How many s, p, d and f electrons does Tb⁴⁴⁺ have?

Tb⁴⁴⁺ (scandium-like terbium) has 21 electrons and a fixed nucleus, with H = Σᵢ(−½∇ᵢ² − 65/rᵢ) + W (continuum, nonrelativistic, atomic units), where W sums 1/rᵢⱼ over 210 pairs. Let n count the electrons with orbital angular momentum l. Bound ⟨n⟩ in an exact ground state, of energy E.

Bounds are rounded outwards (lower ones down, upper ones up). The gap and percentages come from the printed numbers.

The Hartree–Fock determinant [Ar] 3d³ ⁴F gives E ≤ −9619. So for any number t, a lower bound L on H + tn gives, in the ground state, t⟨n⟩ ≥ L − E ≥ L + 9619. Smearing the 21 electrons to Gaussians of width s lowers their repulsion, and their difference from a screening charge (charges q shaped like exp(−r²/a²)) has a positive Coulomb energy. Dropping that square gives Onsager's inequality W ≥ Σᵢu(rᵢ) − D, with u(r) = maxₛ[Σq erf(r/√(a² + s²))/r − 1/(√(2π)s)] and D = ΣΣqq′/√(π(a² + a′²)). That leaves independent electrons, whose lowest levels we add up. At t = 0, (q, a) = (1.8, 0.023), (6.9, 0.069), (12.2, 0.2) gives D ≤ 1393.10 (the unrounded sum of self-energies near 56.2, 275, 297 and cross terms near 193, 123, 449). At a few radii, with one term for each Gaussian and the smeared electron's self-energy last, adding the terms as rounded:

r | best s | u(r) | screened charge 65 − ru
0.01 | 0.016 | 70 + 109 + 69 − 25 = 223 | 62.8
0.02 | 0.018 | 60 + 106 + 68 − 22 = 212 | 60.8
0.05 | 0.027 | 34.3 + 91.1 + 66.8 − 14.8 = 177.4 | 56.1
0.1 | 0.044 | 17.9 + 63.2 + 62.2 − 9.1 = 134.2 | 51.6
0.2 | 0.080 | 9.0 + 34.2 + 49.5 − 5.0 = 87.7 | 47.5
0.5 | 0.22 | 3.59 + 13.77 + 23.98 − 1.81 = 39.53 | 45.2

Lower bounds on the filled levels of −½∇² − 65/r + u are 1s² −1904.37, 2s² −385.80, 2p⁶ −374.17, 3s² −146.28, 3p⁶ −141.44, 3d³ −133.05, so E ≥ −8365.71 − 1393.10 ≥ −9759. That gap, 140 or 1.5% of the upper bound's size, gets divided by t, so t can't be small, while a large t distorts the atom.

The term tn shifts every level of one l by t, so t > 0 bounds the count from below and t < 0 from above. Each time the screening is refitted and the levels are refilled. An l that the determinant leaves empty is only lowered. The table has the best t of a round series, and, if that gives information, a smaller and a larger one.

l | t | L | count
s | 100 | −9333 | ≥ 2.8
s | 200 | −8933 | ≥ 3.4
s | 500 | −8225 | ≥ 2.7
s | −30 | −9939 | ≤ 10.7
s | −70 | −10203 | ≤ 8.4
s | −150 | −11057 | ≤ 9.6
p | 100 | −9107 | ≥ 5.1
p | 200 | −8507 | ≥ 5.5
p | 500 | −7879 | ≥ 3.4
p | −30 | −10119 | ≤ 16.7
p | −70 | −10627 | ≤ 14.4
p | −150 | −11976 | ≤ 15.8
d | 30 | −9669 | ≥ −1.7 (no information)
d | 70 | −9581 | ≥ 0.5
d | 150 | −9581 | ≥ 0.2
d | −50 | −10193 | ≤ 11.5
d | −100 | −10718 | ≤ 11.0
d | −200 | −11818 | ≤ 11.0
f | −30 | −9759 | ≤ 4.7
f | −70 | −9766 | ≤ 2.1
f | −150 | −10567 | ≤ 6.4

With the p levels raised by 200, (q, a) = (1.9, 0.024), (7.6, 0.078), (11.4, 0.19) gives D ≤ 1431.58 and, per electron, the lower bounds 1s² −1904.62, 2s² −383.02, 2p⁶ −171.62, 3s² −145.05, 3d⁹ −131.11, so H + tn ≥ −7075.09 − 1431.58 ≥ −8507. Compared with t = 0, the filling has 6 more in 3d, with 6 fewer in 3p. Hence the p count is ≥ (−8507 + 9619)/200 ≥ 5.5.

With the d levels raised by 70, (q, a) = (2.2, 0.025), (7.6, 0.076), (10.8, 0.25) gives D ≤ 1263.54 and, per electron, the lower bounds 1s² −1912.72, 2s² −393.68, 2p⁶ −382.31, 3s² −150.73, 3p⁶ −146.18, 4s² −77.87, 4p −75.81, so H + tn ≥ −8316.75 − 1263.54 ≥ −9581. Compared with t = 0, the filling has 2 more in 4s and 1 more in 4p, with 3 fewer in 3d. Hence the d count is ≥ (−9581 + 9619)/70 ≥ 0.5.

With the f levels lowered by 70, (q, a) = (2, 0.024), (6.9, 0.071), (11.8, 0.23) gives D ≤ 1280.13 and, per electron, the lower bounds 1s² −1912.47, 2s² −392.83, 2p⁶ −381.59, 3s² −149.71, 3p⁶ −145.14, 4f³ −138.30, so H + tn ≥ −8485.30 − 1280.13 ≥ −9766. Compared with t = 0, the filling has 3 more in 4f, with 3 fewer in 3d. Hence the f count is ≤ (−9766 + 9619)/(−70) ≤ 2.1.

Taking the best rows, and that each count lies between 0 and 21:

l | determinant | certified
s | 2 + 2 + 2 | 3.4 to 8.4
p | 6 + 6 | 5.5 to 14.4
d | 3 | 0.5 to 11.0
f | 0 | 0.0 to 2.1

The lower bounds account for 9.4 of the 21 electrons, or 45%. The table shows a positive mean count for s, p and d, and leaves that open for f.